Ising model on the square-octagon lattice, with J₁, J₂, J₄ and J₅

The infinite square-octagon lattice consists of the integer points (x, y) with exactly one coordinate divisible by 3, with metric R² = x² + y². Each site has a spin σ = ±1, and H = Σ J σᵢσⱼ, counting each pair once, with couplings labelled by symmetry class.

class | R² | example | pairs per site
1 | 1 | (1,0) to (2,0) | 1/2
2 | 2 | (1,0) to (0,1) | 1
4 | 5 | (2,0) to (0,1) | 2
5 | 8 | (2,0) to (0,2) | 1

Bound the ground-state energy per site, E₀, for (J₁, J₂, J₄, J₅) = (6, 2, −1, −3), (10, −7, −2, 1) and (3, −3, −2, 1).

With spatial averages C = ⟨σᵢσⱼ⟩, the energy per site is E = (1/2)J₁C₁ + J₂C₂ + 2J₄C₄ + J₅C₅. An inequality that holds in every state of a small cluster can be averaged over all the cluster's symmetry images. That makes it a linear constraint on these moments in any configuration, periodic or not. Below, a, b, c, … are the values on a cluster's sites, in order, and brackets give the classes of their pairs. Each step adds a constraint that the last optimum violates, and minimizes E again. The steps were picked from a wider search, with the final certificate known.

For (6, 2, −1, −3), E = 3C₁ + 2C₂ − 2C₄ − 3C₅. Term by term, E ≥ −10 at the moments (C₁, C₂, C₄, C₅) = (−1, −1, 1, 1).
On the triangle a (1,0), b (2,0), c (0,2) [ab in class 1; ac in 4; bc in 5], ⟨(a+b−c)²⟩ = 3 + 2C₁ − 2C₄ − 2C₅ ≥ 1, as the sum is odd, so L₁ = 1 + C₁ − C₄ − C₅ ≥ 0. It was −2 at the last optimum; now linear programming gives E ≥ −6 at (−1, −1, −1, 1).
On the triangle a (1,0), b (2,0), c (0,1) [ab in 1; ac in 2; bc in 4], (a+b+c)² ≥ 1 gives L₂ = 1 + C₁ + C₂ + C₄ ≥ 0. It was −2; now E ≥ −5 at (0, −1, 0, 1).
The certificate is E + 5 = (5/2)L₁ + (1/2)L₂ + (3/2)(1 + C₂) + (1/2)(1 − C₅), in which no term is negative. From above, a search of periodic cells suggests σ = −1 only where y ≡ 0 mod 2 (8-site cell). Per cell 2 of 4, 8 of 8, 8 of 16 and 0 of 8 pairs are antiparallel, which matches the optimum, so E₀ = −5.
Relative to the ordering energy (a uniformly random configuration’s energy minus this one’s), 5, the gap went 100%, 20%, 0, and dropping one constraint reopens it to 100% (L₁) or 20% (L₂). For general couplings the multipliers are (J₁ − 4J₄)/4 on L₁, (J₁ + 4J₄)/4 on L₂, (4J₂ − J₁ − 4J₄)/4 on (1 + C₂) and (4J₄ − J₁ − 4J₅)/4 on (1 − C₅). Varying J₂ alone, the proof holds for J₂ ≥ 1/2. Below 1/2 the structure is beaten by σ = −1 only where x + y ≡ 0 mod 2 (8-site cell), with moments (−1, 1, −1, 1).

For (10, −7, −2, 1), E = 5C₁ − 7C₂ − 4C₄ + C₅. With L₁ and L₂, E ≥ −17 at (−1, 1, 1, −1).
On the sites of L₂, (a+b−c)² ≥ 1 gives L₃ = 1 + C₁ − C₂ − C₄ ≥ 0. It was −2; now E ≥ −9 at (−1, 1, −1, −1).
On the sites of L₁, (a+b+c)² ≥ 1 gives L₄ = 1 + C₁ + C₄ + C₅ ≥ 0. It was −2; now E ≥ −8 at (0, 1, 0, −1).
The certificate is E + 8 = (9/2)L₃ + (1/2)L₄ + (5/2)(1 − C₂) + (1/2)(1 + C₅). Take σ = −1 only where y ≡ 0, 1, 5 mod 6 (8-site cell). Per cell 2 of 4, 0 of 8, 8 of 16 and 8 of 8 pairs are antiparallel, which matches the optimum, so E₀ = −8.
Relative to the ordering energy, 8, the gap went 113%, 13%, 0, and dropping one constraint reopens it to 113% (L₃) or 13% (L₄). The simpler choice of σ = +1 everywhere has moments (1, 1, 1, 1), so the certificate's nonzero terms are L₄ = 4 and 1 + C₅ = 2, and it lies (1/2)·4 + (1/2)·2 = 3 above the lower bound.

For (3, −3, −2, 1), E = (3/2)C₁ − 3C₂ − 4C₄ + C₅. With L₁ to L₄, E ≥ −13/2 at (1, 1, 1, −1).
On the sites of L₁, (b+c−a)² ≥ 1 gives L₅ = 1 − C₁ − C₄ + C₅ ≥ 0. It was −2; now E ≥ −9/2 at (1, 1, 1, 1).
The certificate is E + 9/2 = (5/2)L₃ + L₅ + (1/2)(1 − C₂) + (1/2)(1 − C₄). Take σ = +1 everywhere. Per cell 0 of 2, 0 of 4, 0 of 8 and 0 of 4 pairs are antiparallel, which matches the optimum, so E₀ = −9/2.
Relative to the ordering energy, 9/2, the gap went 44%, 0, and dropping one constraint reopens it to 111% (L₃) or 44% (L₅). As C₅ = 1 + L₃ + L₅ − (1 − C₂) − 2(1 − C₄), and C₅ ≤ 1 always, any configuration within ε of E₀ has 1 − 4ε ≤ C₅ ≤ 1.

The searches whose results were kept took 0.4 s.